The Hartree–Fock weight in FBO, from energy moments

FBO is linear, in the order F–B–O along z. It has F–B = 1.29 Å and B–O = 1.21 Å. Ĥ is the Coulomb Hamiltonian of 16 electrons (6 more are frozen) in 11 orbitals: 4σ² 5σ² 6σ² 1π⁴ 7σ² 2π⁴ of Hartree–Fock (RHF) in cc-pVDZ, and the lowest 3 of the 4 virtual combinations closest to the STO-3G space. Its rounded integrals define a finite-basis problem, not the continuum one. Energies are in mEh, with totals counted from E(RHF) = −199.082 Eh. The Fock levels are 4σ −1704 (84% on F), 5σ −1337 (72% on O), 6σ −846 (86% on F), 1π −759 (89% on F), 7σ −633 (89% on O), 2π −518 (77% on O), 3π 309 (72% on B) and 8σ 364 (69% on B). Percentages are uncertified weights of orbitals on atoms and, below, of vectors in excitations i → a of the RHF determinant (only the largest are listed).

ψ is the lowest of 2377 ¹A₁ states (in C₂v), with energy E₀. Bound w = |⟨Φ|ψ⟩|², for the RHF determinant Φ, from its Lanczos coefficients a_k (diagonal) and b_k, which encode its energy moments, and a sharp floor under the second level. Bounds are rounded outwards. Widths are taken from the printed bounds; other table entries, intermediate steps and diagnostics use unrounded values.

As exceptions, (V/D)², the share of the variance and the share of the slack come from the printed numbers.

The second ¹A₁ level (92% 2π → 3π), rounded down, is β = 319. A verified Cholesky factorization of Ĥ − β plus a rank-one term proves that only ψ lies below it (this step needs the whole matrix, and is not timed below). So w is Φ's whole weight below 319. These are the heaviest excitations in ψ, each with the norm V and mean energy D of its part of ĤΦ, and the first-order weight (V/D)² (all uncertified):
excitation | coupling V | energy D | (V/D)² | weight in ψ
2π² → 3π² | 233 | 1467 | 0.025 | 0.027
7σ 2π → 3π 8σ | 137 | 1645 | 0.0069 | 0.0066
6σ 1π → 3π 8σ | 124 | 2059 | 0.0036 | 0.0039
2π → 3π | 0 | – | 0 | 0.0025
1π² → 3π² | 97 | 2129 | 0.0021 | 0.0022

Their V² make up 69% of the variance, b₁² = 375.41². With a₁ = 0, Cantelli's inequality gives w ≥ 319²/(319² + 375.41²) ≈ 0.419. Next, a₂ = 2053.92, so the Ritz values are 1026.96 ∓ √(1026.96² + 375.41²) = −66.47 and 2120.39. As E₀ is below the first, averaging (Ĥ − 2120.39)² in Φ gives w ≤ (375.41² + 2120.39²)/2186.86² ≈ 0.970 (Gauss). For the other side, the pivots of the Lanczos matrix minus β start from d₁ = −319, with d₂ = 2053.92 − 319 + 375.41²/319 = 2176.7. Closing the chain with a* = β + b₂²/d₂ = 319 + 1086.42²/2176.7 = 861.2 makes β an eigenvalue, with the levels −139.1, 319 and 2735.3 (Gauss–Radau) and the lowest eigenvector (1, −0.3705, 0.4024). No spectrum with these moments has less weight below β (Chebyshev–Markov–Stieltjes), so w ≥ 1/(1 + 0.3705² + 0.4024²) ≈ 0.769.

Repeating this for 10 steps (64 ms to find a_k and b_k), the lowest levels also enclose E₀ (Lehmann, Ritz). The last column uses the uncertified w = 0.94405:
k | a_k | b_k | d_k | a* | E₀ ≥ | E₀ ≤ | w ≥ | w ≤ | width/(1 − w)
1 | 0 | 375 | −319 | −123 | −441.8 | 0 | 0.419 | 1 | 10
2 | 2054 | 1086 | 2177 | 861 | −139.2 | −66.4 | 0.769 | 0.970 | 3.6
3 | 3643 | 1850 | 2782 | 1549 | −97.8 | −77.6 | 0.882 | 0.956 | 1.3
4 | 5079 | 2602 | 3530 | 2237 | −87.7 | −80.5 | 0.919 | 0.950 | 0.55
5 | 6208 | 3271 | 3971 | 3013 | −84.7 | −81.6 | 0.932 | 0.948 | 0.29
6 | 7215 | 3487 | 4202 | 3212 | −83.5 | −82.0 | 0.9383 | 0.9459 | 0.14
7 | 7146 | 3027 | 3934 | 2648 | −82.91 | −82.33 | 0.9413 | 0.9449 | 0.064
8 | 7342 | 3797 | 4695 | 3390 | −82.68 | −82.42 | 0.9427 | 0.9445 | 0.032
9 | 7120 | 3074 | 3730 | 2853 | −82.59 | −82.47 | 0.94339 | 0.94425 | 0.015
10 | 7090 | 2885 | 4237 | 2283 | −82.533 | −82.489 | 0.94377 | 0.94414 | 0.0066

At k = 3, 84% of the slack is in the lower bound, whose spectrum puts 0.089 at 319. The true second level has no weight, and the heaviest excited levels have 0.0094 at 657 (50% 2π → 3π), 0.0041 at 787 (59% 6σ → 8σ) and 0.0066 at 1336 (31% 7σ 2π → 3π 8σ), uncertified. Lowering β to 118 or −2 would leave w ≥ 0.736 or 0.324. Knowing E₀ = −82.50 would give Eckart's w ≥ 319/401.50 ≈ 0.794, and Gordon's w ≤ 1/(1 + (82.50/375.41)²) ≈ 0.954, and then [0.917, 0.948] at k = 2, [0.9366, 0.9454] at k = 3 and [0.9413, 0.9446] at k = 4.

Varying B–O, with new orbitals each time:
B–O | b₁ | a₂ | b₂ | β | w ≥ (Cantelli) | w at k = 2 | w later | heaviest excitation
1.10 Å | 376 | 2129 | 1046 | 402 | 0.533 | [0.835, 0.972] | [0.9494, 0.9534] at k = 6 | 2.4% 2π² → 3π²
1.21 Å | 375 | 2054 | 1086 | 319 | 0.419 | [0.769, 0.970] | [0.9413, 0.9449] at k = 7 | 2.7% 2π² → 3π²
1.40 Å | 373 | 1926 | 1122 | 210 | 0.241 | [0.620, 0.967] | [0.9245, 0.9281] at k = 9 | 2.8% 2π² → 3π²
1.60 Å | 356 | 1731 | 1088 | 132 | 0.121 | [0.457, 0.963] | [0.8945, 0.8984] at k = 12 | 3.2% 7σ 2π → 3π 8σ
1.90 Å | 288 | 1482 | 954 | 70 | 0.055 | [0.317, 0.966] | [0.8142, 0.8190] at k = 15 | 7.3% 7σ 2π → 3π 8σ

So w falls at each step from 1.10 Å to 1.90 Å.